Weighted cluster bounds for the Hubbard model on a chain with triangles, 7-rings and five sites per cell at n = 6/5

Spin-½ electrons move on an infinite one-dimensional lattice with sites A, B, C, D and E in each cell. Each cell's bonds, with the far end's cell offset in brackets, are of four types:
  α: A–D, B–A(1)
  β: B–C, B–E, C–D, D–E
  γ: C–E
  δ: D–B(1)
Coordination numbers are 2 for A, 4 for B and D, and 3 for C and E.

  H = −Σ_bonds t T_ij + Σ_sites U d_i,

with T_ij = Σ_σ (c†_iσ c_jσ + h.c.), n_i = n_i↑ + n_i↓ and d_i = n_i↑ n_i↓. Here t = 1 and U = 1. There are n = 6/5 electrons per site, or 6 per cell, and e is the ground-state energy per site. How well do clusters of 2 to 8 sites, and stars, bound e from below?

Bounds are rounded outwards (lower ones down, upper ones up), and levels are rounded down unless marked “about”. Unless stated otherwise, gaps and percentages come from the printed numbers.

Single bonds. Sharing each site's terms equally among its bonds writes H − μ Σ n_i, with μ = 3.5, as a sum of two-site operators h.
  α, 2 per cell (1 = A, 2 = D): h = −T_12 + 0.5 d_1 + 0.25 d_2 − 1.75 n_1 − 0.875 n_2. With N = 0 to 4 electrons the lowest levels are 0, −1.3125 − 0.0625√305 ≥ −2.4041, −4.5604, −3.5625 − 0.0625√281 ≥ −4.6102 and −4.5.
  β, 4 per cell (1 = B, 2 = C): h = −T_12 + 0.25 d_1 + (1/3) d_2 − 0.875 n_1 − (7/6) n_2. The levels are 0, −49/48 − (1/48)√2353 ≥ −2.0315, −3.9146, −133/48 − (1/48)√2329 ≥ −3.7763 and −3.5.
  γ, 1 per cell (1 = C, 2 = E): h = −T_12 + (1/3)(d_1 + d_2) − (7/6)(n_1 + n_2). The levels are 0, −13/6, −13/6 − (1/6)√145 ≥ −4.1736, −25/6 and −4.
  δ, 1 per cell (1 = D, 2 = B): h = −T_12 + 0.25(d_1 + d_2) − 0.875(n_1 + n_2). The levels are 0, −1.875, −1.625 − 0.125√257 ≥ −3.6290, −3.375 and −3.
A cell has ⟨Σ n_i⟩ = 6, so e ≥ [2 × (−4.6102) + 4 × (−3.9146) − 4.1736 − 3.629 + 3.5 × 6]/5 ≥ −2.3363.

Stars. Give each site its own terms, with μ = 1, and half of each of its bonds. Its neighbours then enter through a single orbital 2, with hopping ½√(Σt²).
  A: Σt² = 2 × 1², so h = −√0.5 T_12 + d_1 − n_1, with lowest levels 0, −0.5 − 0.5√3 ≥ −1.3661, −2.2470, −1 − 0.5√2 ≥ −1.7072 and −1 for N = 0 to 4.
  B and D: Σt² = 4 × 1², so h = −T_12 + d_1 − n_1, with lowest levels 0, −0.5 − 0.5√5 ≥ −1.6181, −2.8137, −2 and −1 for N = 0 to 4.
  C and E: Σt² = 3 × 1², so h = −√0.75 T_12 + d_1 − n_1, with lowest levels 0, −1.5, −2.5533, −1 − 0.5√3 ≥ −1.8661 and −1 for N = 0 to 4.
So e ≥ [−2.2470 + 2 × (−2.8137) + 2 × (−2.5533) + 1 × 6]/5 = −1.3962.

Upper bounds come from trial states. Uncorrelated sites, filled at random so as to minimize just the on-site terms, have energy 0.2. A Hartree–Fock state (local spins up to 0.17, a net spin of 0.07 per site) gives e ≤ −0.9419. Matrix-product states of bond dimension 16, 40 and 100 give e ≤ −0.8985, −0.9144 and −0.9330. A gap is the distance from a lower bound to −0.9419, relative to the energy 0.2 + 0.9419 = 1.1419 gained over the uncorrelated sites.

Anderson's clusters. Averaging a ground state over the lattice's symmetries keeps its energy and gives equivalent terms equal means. The equivalent sites are B ~ D and C ~ E. So if a cluster operator h has the same total coefficient, for each type of term, as one cell of H − μ Σ n_i, then 5e − 6μ = ⟨h⟩, which is at least the lowest level λ of h over all sectors of particle number and Sᶻ. Each bound has its own best μ, and a cluster's means refer to a mixture of the lowest states of h with the right density. Several clusters (I, II, …) may share h, and then their λ add. In equal sharing, each of them counts once for every symmetric copy that it has per cell. The table gives the lower bound on e when each total is shared equally, and when the shares are optimized. Sites are named by position, so B1 is site B of cell 1.
row | sites | shape | bonds | largest sector | equal weights | optimized | gap | seconds
(a) | B0 C0 E0; A0 D0 B1 | triangle; path | 2β 1γ; 1α 1δ | 9 | −1.6540 | −1.5005 | 49% | 0.1
(b) | A0 C0 D0 E0; C0 D0 E0 B1 | triangle, one dangling site; triangle, one dangling site | 1α 2β 1γ; 2β 1γ 1δ | 36 | −1.4885 | −1.4302 | 43% | 0.3
(c) | A0 C0 D0 E0; B0 A1 D1 B2 | triangle, one dangling site; path | 1α 2β 1γ; 2α 1δ | 36 | −1.4944 | −1.3908 | 39% | 0.2
(d) | A0 C0 D0 E0 B1 | triangle, two dangling sites | 1α 2β 1γ 1δ | 100 | −1.3326 | −1.2090 | 23% | 0.1
(e) | B0 C0 D0 E0 A1 B1 | two triangles, two dangling sites | 1α 4β 1γ 1δ | 400 | −1.3568 | −1.3299 | 34% | 0.5
(f) | A0 B0 C0 D0 E0 B1 | two triangles, two dangling sites | 1α 4β 1γ 1δ | 400 | −1.2230 | −1.1233 | 16% | 0.5
(g) | A0 B0 C0 D0 E0 A1 B1 | two triangles, three dangling sites | 2α 4β 1γ 1δ | 1225 | −1.2182 | −1.1158 | 15% | 1
(h) | B0 A1 B1 C1 D1 E1 B2 | two triangles, three dangling sites | 2α 4β 1γ 1δ | 1225 | −1.1574 | −1.0716 | 11% | 2
(i) | B0 C0 D0 E0 A1 B1 C1 E1 | three triangles, one dangling site | 1α 6β 2γ 1δ | 4900 | −1.3443 | −1.3021 | 32% | 5
(j) | D0 A1 B1 C1 D1 E1 A2 B2 | two triangles, four dangling sites | 2α 4β 1γ 2δ | 4900 | −1.2071 | −1.0967 | 14% | 4
With equal weights (e), (i) and (j) each lose to some smaller cluster. Optimized, (f) with 6 sites beats every equal-weight row. At equal size, optimized (j) beats (i) despite having fewer bonds.

Number the sites as listed, from 1. Row (a) has bonds β 12 13, γ 23 in I and α 12, δ 23 in II. Its optimized weights, at μ = 1.74, round to
  h on I = −4(T_12 + T_13)/2 − T_23 + 1.28 d_1 + 2(d_2 + d_3)/2 − 2.79 n_1 − 3.48(n_2 + n_3)/2.
  h on II = −2 T_12 − T_23 + d_1 + 0.85 d_2 − 0.13 d_3 − 1.74 n_1 − 1.07 n_2 + 0.38 n_3.
With 0, 1, 2, … electrons the lowest levels are about 0.00, −5.59, −10.77, −11.268, −11.272, −10.47, −9.26 on I; 0.00, −3.54, −6.669, −6.672, −6.672, −5.04, −3.14 on II. The proved minima give e ≥ [−11.2722 − 6.6722 + 1.74 × 6]/5 ≥ −1.5009. A separate certificate, not shown, has less rounded coefficients, and its own minima over all particle numbers give −1.5005.

Row (d) has bonds α 13, β 23 34, γ 24, δ 35. Its optimized weights, at μ = 1.41, round to
  h = −2 T_13 − 4(T_23 + T_34)/2 − T_24 − T_35 + d_1 + 2.02 d_3 − 0.02 d_5 + 2(d_2 + d_4)/2 − 1.41 n_1 − 2.94 n_3 + 0.12 n_5 − 2.82(n_2 + n_4)/2.
The levels are about 0.00, −6.11, −11.62, −13.25, −14.479, −14.505, −14.505, −14.504, −14.02, −11.80, −9.10. The proved minimum gives e ≥ [−14.5054 + 1.41 × 6]/5 ≥ −1.2091. A separate certificate with less rounded coefficients gives −1.2090.

Row (f) has bonds α 14, β 23 25 34 45, γ 35, δ 46. Its optimized weights, at μ = 1.4, round to
  h = −2 T_14 − 1.21(T_23 + T_25)/2 − 2.79(T_34 + T_45)/2 − T_35 − T_46 + d_1 + 0.09 d_2 + 1.83 d_4 + 0.08 d_6 + 2(d_3 + d_5)/2 − 1.4 n_1 − 0.42 n_2 − 2.34 n_4 − 0.04 n_6 − 2.8(n_3 + n_5)/2.
The levels are about 0.00, −5.13, −9.78, −11.76, −13.54, −13.81, −14.001, −14.017, −14.017, −13.93, −13.40, −11.42, −9.00. The proved minimum gives e ≥ [−14.0171 + 1.4 × 6]/5 ≥ −1.1235. A separate certificate with less rounded coefficients gives −1.1233.

Row (h) has bonds α 12 25, β 34 36 45 56, γ 46, δ 57. In its certificate, at μ = 1.42, h is the sum over rows of the coefficient times the average of the operators.
operators | equal share | mean at equal shares (uncertified) | optimized coefficient, rounded
T_ij on α bonds, total −2:
  T_12 | 1/2 | 1.51 | −0.43
  T_25 | 1/2 | 0.92 | −1.57
T_ij on β bonds, total −4:
  T_34, T_36 | 1/2 | 0.95 | −1.24
  T_45, T_56 | 1/2 | 0.70 | −2.76
d_i on B and D, total 2:
  d_1 | 1/4 | 0.27 | 0.07
  d_3 | 1/4 | 0.24 | 0.05
  d_5 | 1/4 | 0.27 | 1.88
  d_7 | 1/4 | 0.50 | 0
n_i on B and D, total −2.84:
  n_1 | 1/4 | 1.10 | −0.27
  n_3 | 1/4 | 1.04 | −0.41
  n_5 | 1/4 | 1.06 | −2.16
  n_7 | 1/4 | 1.45 | 0
The terms that leave no choice add −T_46 − T_57 + d_2 + 2(d_4 + d_6)/2 − 1.42 n_2 − 2.84(n_4 + n_6)/2.
The levels are about 0.00, −4.82, −9.20, −11.13, −12.82, −13.33, −13.82, −13.875, −13.880, −13.879, −13.844, −13.75, −13.25, −11.45, −9.20. The proved minimum gives e ≥ [−13.8797 + 1.42 × 6]/5 ≥ −1.0720. A separate certificate with less rounded coefficients gives −1.0716. Equal weights let ⟨T_12⟩ exceed ⟨T_25⟩ by 0.59, and the optimum brings both to about 1.17.

Reweighting (h) gains 0.0858, or 40% of its gap at equal weights. By the unrounded bounds of separate runs, reweighting only T_ij gives 42% of that gain, only n_i gives 23% and only d_i gives 16%. Reweighting all but T_ij gives 28%, all but n_i gives 69% and all but d_i gives 85%.

The gap 0.1297 of (h) splits among the terms of H by the difference of their uncertified means:
term | coefficient per site | mean in the bound | in the best trial state | part of the gap
T_ij on α bonds | −0.4 | 1.1709 | 1.0430 | 0.0512
T_ij on β bonds | −0.8 | 0.7620 | 0.6179 | 0.1153
T_ij on γ bonds | −0.2 | 0.4631 | 0.9516 | −0.0977
T_ij on δ bonds | −0.2 | 1.0561 | 0.9485 | 0.0215
d_i on A | 0.2 | 0.4049 | 0.4565 | 0.0103
d_i on B and D | 0.4 | 0.2841 | 0.3529 | 0.0275
d_i on C and E | 0.4 | 0.2892 | 0.2928 | 0.0014
These approximate parts add up to 0.1295.

Result: −1.0716 ≤ e ≤ −0.9419, a gap of 11%. The lower bound comes from the separate certificate for row (h).